Density-matrix bounds for H₂CNSH as the N–S bond stretches, (8e, 8o)

The model geometry is planar Cs, with these bond lengths in Å: C–N 1.27; N–S 1.70; C–H1 1.10; C–H2 1.09; S–H3 1.34. Angles: S–N–C 118°, H1–C–N 125°, H2–C–N 117°, H3–S–N 95°. Dihedrals: S–N–C–H1 0°, H3–S–N–C 180°. From there N–S is set to r = 1.7, 2, 2.5, 2.9, 3.4 and 4.2 Å, the pieces moving rigidly. At each point H is the Coulomb Hamiltonian of 8 electrons in the 8 natural orbitals of a ¹A′ CASSCF/cc-pVDZ solution, with 12 inner orbitals (10 a′, 2 a″) kept full. This finite model is defined by its integrals in double precision, and its lower bounds say nothing about the continuum.

Orbitals at 1.7 Å (Cs labels; main atomic weights):
1 (a′): σ(C–H2); H2 1s 42%, C 2p 40%
2 (a′): σ(S–H3); S 3p 54%, H3 1s 39%
3 (a′): σ(N–S); N 2p 47%, S 3p 41%
4 (a″): π(C–N); N 2p 53%, C 2p 46%
5 (a″): π*(C–N); C 2p 53%, N 2p 44%
6 (a′): σ*(N–S); S 3p 46%, N 2p 32%
7 (a′): σ*(S–H3); H3 1s 51%, S 3p 36%
8 (a′): σ*(C–H2); H2 1s 53%, C 2p 25%

E(r) is H's lowest singlet eigenvalue, in millihartree (mEh) from −491.550 hartree. The correlation energy will mean its depth below the restricted Hartree–Fock solution of H that is reached from Φ, the closed-shell determinant of these orbitals with most weight in that state. How do the lower bounds hold up along this path, and do MP2 or coupled cluster fall below them?

Energy bounds are rounded outwards (lower ones down, upper ones up), and MP2, CCSD and CCSD(T) energies towards E. The bounds' gaps, and the percentages that follow, come from the printed numbers.

⟨H⟩ is linear in the one- and two-electron density matrices (the moments), so its minimum under conditions that every state obeys is a lower bound, here certified in interval arithmetic. The minimizing moments are called the optimum. With annihilators a, occupations n = a†a and their total N, ⟨B†B⟩ ≥ 0 for any linear combination B of monomials aa (D), a†a† (Q) or a†a (G). For aaa (T1) or a†aa (T2), the three-electron terms cancel in ⟨B†B + BB†⟩ ≥ 0. The moments are spin-invariant, and obey the sum rules ⟨X(N − 8)⟩ = ⟨XS_z⟩ = 0 for X = 1 or a†a.

Full CI gives the trial state Ψ (¹A′), which is numerically exact, so the gaps below are the lower bounds' own slack.
r | natural occupations | weight of Φ | correlation energy | E ≤
1.7 Å | 1.98 1.98 1.97 1.92 0.08 0.03 0.02 0.02 | 0.92 | 94.1 | −94.416
2 Å | 1.98 1.98 1.92 1.91 0.09 0.08 0.02 0.02 | 0.90 | 110 | −86.476
2.5 Å | 1.98 1.98 1.91 1.67 0.34 0.09 0.02 0.02 | 0.78 | 152 | −55.483
2.9 Å | 1.98 1.98 1.90 1.42 0.58 0.10 0.02 0.02 | 0.66 | 191 | −44.184
3.4 Å | 1.98 1.98 1.90 1.20 0.80 0.10 0.02 0.02 | 0.56 | 231 | −38.948
4.2 Å | 1.98 1.98 1.90 1.06 0.94 0.10 0.02 0.02 | 0.49 | 270 | −36.793

Lower bounds, with each gap as a share of the correlation energy:
r | DQ | DQG | DQG+T1 | DQG+T1+T2
1.7 Å | −637 (577%) | −101.45 (7.5%) | −95.661 (1.3%) | −94.606 (0.20%)
2 Å | −909 (748%) | −96.03 (8.7%) | −88.53 (1.9%) | −86.860 (0.35%)
2.5 Å | −1065 (664%) | −67.07 (7.6%) | −58.03 (1.7%) | −56.007 (0.34%)
2.9 Å | −1144 (576%) | −55.70 (6.0%) | −46.37 (1.1%) | −44.649 (0.24%)
3.4 Å | −1239 (520%) | −49.85 (4.7%) | −40.616 (0.72%) | −39.343 (0.17%)
4.2 Å | −1362 (491%) | −47.17 (3.8%) | −38.076 (0.48%) | −37.147 (0.13%)
mean seconds | 0.2 | 0.3 | 0.6 | 4.4

Next is the DQG optimum, uncertified. An eigenvalue is the least value of a condition's mean square over B with coefficients of norm 1 (– if above −10⁻⁵).
r | DQG gap | largest difference from Ψ's occupations | T1 eigenvalue | T2 eigenvalue | gap closed by T1
1.7 Å | 7.034 | 0.0059 | −0.0058 | −0.012 | 82%
2 Å | 9.554 | 0.0080 | −0.0091 | −0.013 | 79%
2.5 Å | 11.587 | 0.011 | −0.014 | −0.021 | 78%
2.9 Å | 11.516 | 0.012 | −0.017 | −0.025 | 81%
3.4 Å | 10.902 | 0.019 | −0.019 | −0.028 | 85%
4.2 Å | 10.377 | 0.015 | −0.019 | −0.029 | 88%

At 1.7 Å, Ψ has the leading weights |22220000⟩ 0.925, |22202000⟩ 0.036, |22020200⟩ 0.010 (digits are occupations of that point's natural orbitals, in order). The DQG optimum violates T2, for example on orbitals 3 [σ(N–S)], 4 [π(C–N)], 5 [π*(C–N)] and 6 [σ*(N–S)]. Take B₁ = a†₆↓a₅↑a₃↑ and B₂ = a†₅↓a₅↑a₄↑ (braces are anticommutators).
rounded mean of | Ψ | DQG
{B₁†, B₁} = n₃↑n₅↑(1−n₆↓) + (1−n₃↑)(1−n₅↑)n₆↓ = n₆↓ + n₃↑n₅↑ − n₃↑n₆↓ − n₅↑n₆↓ | 0.0493 | 0.0488
{B₂†, B₂} = n₄↑n₅↑(1−n₅↓) + (1−n₄↑)(1−n₅↑)n₅↓ | 0.0013 | −0.0002
{B₁†, B₂} = −[n₅↑ + (1−n₅↑)]a†₃↑a†₅↓a₆↓a₄↑ = −a†₃↑a†₅↓a₆↓a₄↑ | 0.0057 | 0.0093
The last column's −0.0002 for B₂ is already impossible, and the cross term makes it worse. For B = B₁ − 4B₂, ⟨B†B + BB†⟩ = 0.0488 − 16×0.0002 − 8×0.0093 = −0.0288, against 0.0245 in Ψ. Alone, this 2×2 block gives E ≥ −101.28, closing 2.4% of the gap.

That optimum also violates T1, for example on orbitals 3 [σ(N–S)], 4 [π(C–N)], 5 [π*(C–N)] and 6 [σ*(N–S)]. Take B₁ = a₆↓a₄↑a₃↑ and B₂ = a₅↑a₄↓a₄↑.
rounded mean of | Ψ | DQG
{B₁†, B₁} = n₃↑n₄↑n₆↓ + (1−n₃↑)(1−n₄↑)(1−n₆↓) = 1 − n₃↑ − n₄↑ − n₆↓ + n₃↑n₄↑ + n₃↑n₆↓ + n₄↑n₆↓ | 0.0016 | 0.0010
{B₂†, B₂} = n₄↑n₄↓n₅↑ + (1−n₄↑)(1−n₄↓)(1−n₅↑) | 0.0003 | −0.0004
{B₁†, B₂} = −[n₄↑ + (1−n₄↑)]a†₃↑a†₆↓a₅↑a₄↓ = −a†₃↑a†₆↓a₅↑a₄↓ | −0.0003 | −0.0020
The last column's −0.0004 for B₂ is already impossible, and the cross term makes it worse. For B = B₁ + B₂, ⟨B†B + BB†⟩ = 0.0010 − 0.0004 − 2×0.0020 = −0.0034, against 0.0013 in Ψ. Alone, this 2×2 block gives E ≥ −101.37, closing 1.1% of the gap.

At 2.5 Å, where the DQG gap is largest in mEh, Ψ has the leading weights |22220000⟩ 0.776, |22202000⟩ 0.151, |22020200⟩ 0.033. The DQG optimum violates T1, for example on orbitals 3 [π(C–N)], 4 [σ(N–S)], 5 [σ*(N–S)] and 6 [π*(C–N)]. Take B₁ = a₆↓a₆↑a₄↑ and B₂ = a₆↑a₅↓a₃↑.
rounded mean of | Ψ | DQG
{B₁†, B₁} = n₄↑n₆↑n₆↓ + (1−n₄↑)(1−n₆↑)(1−n₆↓) = 1 − n₄↑ − n₆↑ − n₆↓ + n₄↑n₆↑ + n₄↑n₆↓ + n₆↑n₆↓ | 0.189 | 0.186
{B₂†, B₂} = n₃↑n₅↓n₆↑ + (1−n₃↑)(1−n₅↓)(1−n₆↑) | 0.004 | 0.000
{B₁†, B₂} = −[n₆↑ + (1−n₆↑)]a†₄↑a†₆↓a₅↓a₃↑ = −a†₄↑a†₆↓a₅↓a₃↑ | −0.025 | −0.036
In the last column B₂ has a mean square of about zero, which by Cauchy–Schwarz leaves no room for such a cross term. For B = B₁ + 4B₂, ⟨B†B + BB†⟩ = 0.186 + 16×0.000 − 8×0.036 = −0.102, against 0.053 in Ψ. Alone, this 2×2 block gives E ≥ −66.74, closing 2.8% of the gap.

That optimum also violates T2, for example on orbitals 3 [π(C–N)], 4 [σ(N–S)], 5 [σ*(N–S)] and 6 [π*(C–N)]. Take B₁ = a†₅↓a₆↑a₄↓ and B₂ = a†₅↓a₅↑a₃↓.
rounded mean of | Ψ | DQG
{B₁†, B₁} = n₄↓(1−n₅↓)n₆↑ + (1−n₄↓)n₅↓(1−n₆↑) = n₅↓ − n₄↓n₅↓ + n₄↓n₆↑ − n₅↓n₆↑ | 0.190 | 0.188
{B₂†, B₂} = n₃↓n₅↑(1−n₅↓) + (1−n₃↓)(1−n₅↑)n₅↓ | 0.006 | 0.000
{B₁†, B₂} = [(1−n₅↓) + n₅↓]a†₄↓a†₆↑a₅↑a₃↓ = a†₄↓a†₆↑a₅↑a₃↓ | 0.025 | 0.036
In the last column B₂ has a mean square of about zero, which by Cauchy–Schwarz leaves no room for such a cross term. For B = B₁ − 4B₂, ⟨B†B + BB†⟩ = 0.188 + 16×0.000 − 8×0.036 = −0.100, against 0.086 in Ψ. Alone, this 2×2 block gives E ≥ −66.87, closing 1.7% of the gap.

At 4.2 Å, Ψ has the leading weights |22220000⟩ 0.487, |22202000⟩ 0.434, |22020200⟩ 0.022. The DQG optimum violates T2, for example on orbitals 3 [π(C–N)], 4 [σ(N–S)], 5 [σ*(N–S)] and 6 [π*(C–N)]. Take B₁ = a†₃↓a₄↓a₄↑ and B₂ = a†₆↑a₅↑a₄↑.
rounded mean of | Ψ | DQG
{B₁†, B₁} = (1−n₃↓)n₄↑n₄↓ + n₃↓(1−n₄↑)(1−n₄↓) = n₃↓ − n₃↓n₄↑ − n₃↓n₄↓ + n₄↑n₄↓ | 0.467 | 0.465
{B₂†, B₂} = n₄↑n₅↑(1−n₆↑) + (1−n₄↑)(1−n₅↑)n₆↑ | 0.008 | −0.001
{B₁†, B₂} = [n₄↑ + (1−n₄↑)]a†₄↓a†₆↑a₅↑a₃↓ = a†₄↓a†₆↑a₅↑a₃↓ | 0.046 | 0.057
The last column's −0.001 for B₂ is already impossible, and the cross term makes it worse. For B = B₁ − 5B₂, ⟨B†B + BB†⟩ = 0.465 − 25×0.001 − 10×0.057 = −0.130, against 0.207 in Ψ. Alone, this 2×2 block, the better of two tried, gives E ≥ −47.00, closing 1.6% of the gap.

MP2, CCSD (iterated from the CISD amplitudes) and CCSD(T) are floating-point values for the same H, on the restricted Hartree–Fock solution that Φ relaxes to. A value below a lower bound is marked with the first rung that shows it. Unmarked values lie above E.
r | HOMO–LUMO gap (hartree) | MP2 | CCSD | CCSD(T)
1.7 Å | 0.70 | −63.8 | −94.19 | −94.271
2 Å | 0.66 | −49.4 | −85.97 | −86.17
2.5 Å | 0.37 | 2.1 | −54.09 | −55.11
2.9 Å | 0.27 | 29.1 | −42.42 | −44.80 < DQG+T1+T2
3.4 Å | 0.20 | 40.4 | −37.33 | −41.8 < DQG+T1
4.2 Å | 0.14 | 20.6 | −35.65 | −42.9 < DQG+T1
CCSD(T) is below this H's exact energy at 2.9 Å, 3.4 Å and 4.2 Å, at 4.2 Å by at least −37.147 − (−42.9) = 5.753 mEh (2.1% of the correlation energy).

One point's lower bound and another's upper bound enclose E(4.2 Å) − E(1.7 Å), which the trial energies put at 57.623.
conditions | at least | at most | width over that
DQG | −47.17 − (−94.416) = 47.246 | −36.793 − (−101.45) = 64.657 | 30%
DQG+T1 | −38.076 − (−94.416) = 56.34 | −36.793 − (−95.661) = 58.868 | 4.4%
DQG+T1+T2 | −37.147 − (−94.416) = 57.269 | −36.793 − (−94.606) = 57.813 | 0.94%
DQG+T1 proves that 1.7 Å is the lowest of these points in this orbital space, whereas DQG cannot rule out 2 Å.